The Hartree–Fock weight in chlorobenzene, from energy moments

Chlorobenzene, C₆H₅Cl, is the planar ring C(Cl)–CH–CH–CH–CH–CH, numbered 1 to 6 in that order, with Cl7 on C1. The ring atoms lie on a circle in the yz plane, with z pointing from its centre to C1 and numbers increasing from +z towards +y, and outside bonds are radial. Its bonds, and their symmetric copies, are C1–C2 = 1.40, C2–C3 = 1.40, C3–C4 = 1.40, C1–Cl7 = 1.75 and C–H = 1.09 Å. Ĥ is the Coulomb Hamiltonian of 8 π electrons (50 more are frozen) in 7 orbitals: π₁² π₂² π₃² π₄² of Hartree–Fock (RHF) in cc-pVDZ, and the 3 virtual π combinations closest to the STO-3G space. Its rounded integrals define a finite-basis problem, not the continuum one. Energies are in mEh, with totals counted from E(RHF) = −689.641 Eh. The Fock levels are π₁ −540 (26% each on C1 and Cl7), π₂ −467 (58% on Cl7), π₃ −349, π₄ −335 (29% on C4), π₅ 219, π₆ 224 and π₇ 445. Percentages are uncertified weights of orbitals on atoms and, below, of vectors in excitations i → a of the RHF determinant (only the largest are listed).

ψ is the lowest of 260 ¹A₁ states (in C₂v), with energy E₀. Bound w = |⟨Φ|ψ⟩|², for the RHF determinant Φ, from its Lanczos coefficients a_k (diagonal) and b_k, which encode its energy moments, and a sharp floor under the second level. Bounds are rounded outwards. Widths are taken from the printed bounds; other table entries, intermediate steps and diagnostics use unrounded values.

As exceptions, (V/D)², the share of the variance and the share of the slack come from the printed numbers.

The second ¹A₁ level (18% π₂ → π₅), rounded down, is β = 306. A verified Cholesky factorization of Ĥ − β plus a rank-one term proves that only ψ lies below it (this step needs the whole matrix, and is not timed below). So w is Φ's whole weight below 306. These are the heaviest excitations in ψ, each with the norm V and mean energy D of its part of ĤΦ, and the first-order weight (V/D)² (all uncertified):
excitation | coupling V | energy D | (V/D)² | weight in ψ
π₃ π₄ → π₅ π₆ | 95 | 754 | 0.016 | 0.023
π₃² → π₆² | 80 | 660 | 0.015 | 0.017
π₄² → π₅² | 70 | 657 | 0.011 | 0.014
π₁ π₄ → π₅ π₇ | 65 | 1242 | 0.0027 | 0.0070
π₁ π₃ → π₆ π₇ | 64 | 1208 | 0.0028 | 0.0069

Their V² make up 56% of the variance, b₁² = 226.61². With a₁ = 0, Cantelli's inequality gives w ≥ 306²/(306² + 226.61²) ≈ 0.645. Next, a₂ = 841.40, so the Ritz values are 420.7 ∓ √(420.7² + 226.61²) = −57.15 and 898.55. As E₀ is below the first, averaging (Ĥ − 898.55)² in Φ gives w ≤ (226.61² + 898.55²)/955.70² ≈ 0.941 (Gauss). For the other side, the pivots of the Lanczos matrix minus β start from d₁ = −306, with d₂ = 841.40 − 306 + 226.61²/306 = 703.2. Closing the chain with a* = β + b₂²/d₂ = 306 + 385.78²/703.2 = 517.6 makes β an eigenvalue, with the levels −76.9, 306 and 1129.9 (Gauss–Radau) and the lowest eigenvector (1, −0.3393, 0.2201). No spectrum with these moments has less weight below β (Chebyshev–Markov–Stieltjes), so w ≥ 1/(1 + 0.3393² + 0.2201²) ≈ 0.859.

Repeating this for 6 steps (0.7 ms to find a_k and b_k), the lowest levels also enclose E₀ (Lehmann, Ritz). The last column uses the uncertified w = 0.90704:
k | a_k | b_k | d_k | a* | E₀ ≥ | E₀ ≤ | w ≥ | w ≤ | width/(1 − w)
1 | 0 | 227 | −306 | 138 | −167.9 | 0 | 0.645 | 1 | 3.8
2 | 841 | 386 | 703 | 518 | −76.9 | −57.1 | 0.859 | 0.941 | 0.88
3 | 1191 | 605 | 673 | 849 | −69.6 | −65.1 | 0.891 | 0.918 | 0.29
4 | 1759 | 623 | 910 | 732 | −67.74 | −66.90 | 0.9029 | 0.9091 | 0.067
5 | 1679 | 468 | 947 | 538 | −67.304 | −67.206 | 0.90634 | 0.90723 | 0.0096
6 | 2231 | 777 | 1694 | 662 | −67.240 | −67.226 | 0.90694 | 0.90708 | 0.0015

At k = 3, 59% of the slack is in the lower bound, whose spectrum puts 0.061 at 306. The true second level has 1.3×10⁻⁸, and the heaviest excited levels have 0.056 at 474 (32% π₃ π₄ → π₅ π₆), 0.0036 at 506 (24% π₃ π₄ → π₅ π₆) and 0.0062 at 934 (10% π₁ π₂ → π₆²), uncertified. Lowering β to 119 or 7 would leave w ≥ 0.837 or 0.604. Knowing E₀ = −67.23 would give Eckart's w ≥ 306/373.23 ≈ 0.819, and Gordon's w ≤ 1/(1 + (67.23/226.61)²) ≈ 0.920, and then [0.896, 0.909] at k = 2, [0.9046, 0.9073] at k = 3 and [0.90657, 0.90706] at k = 4.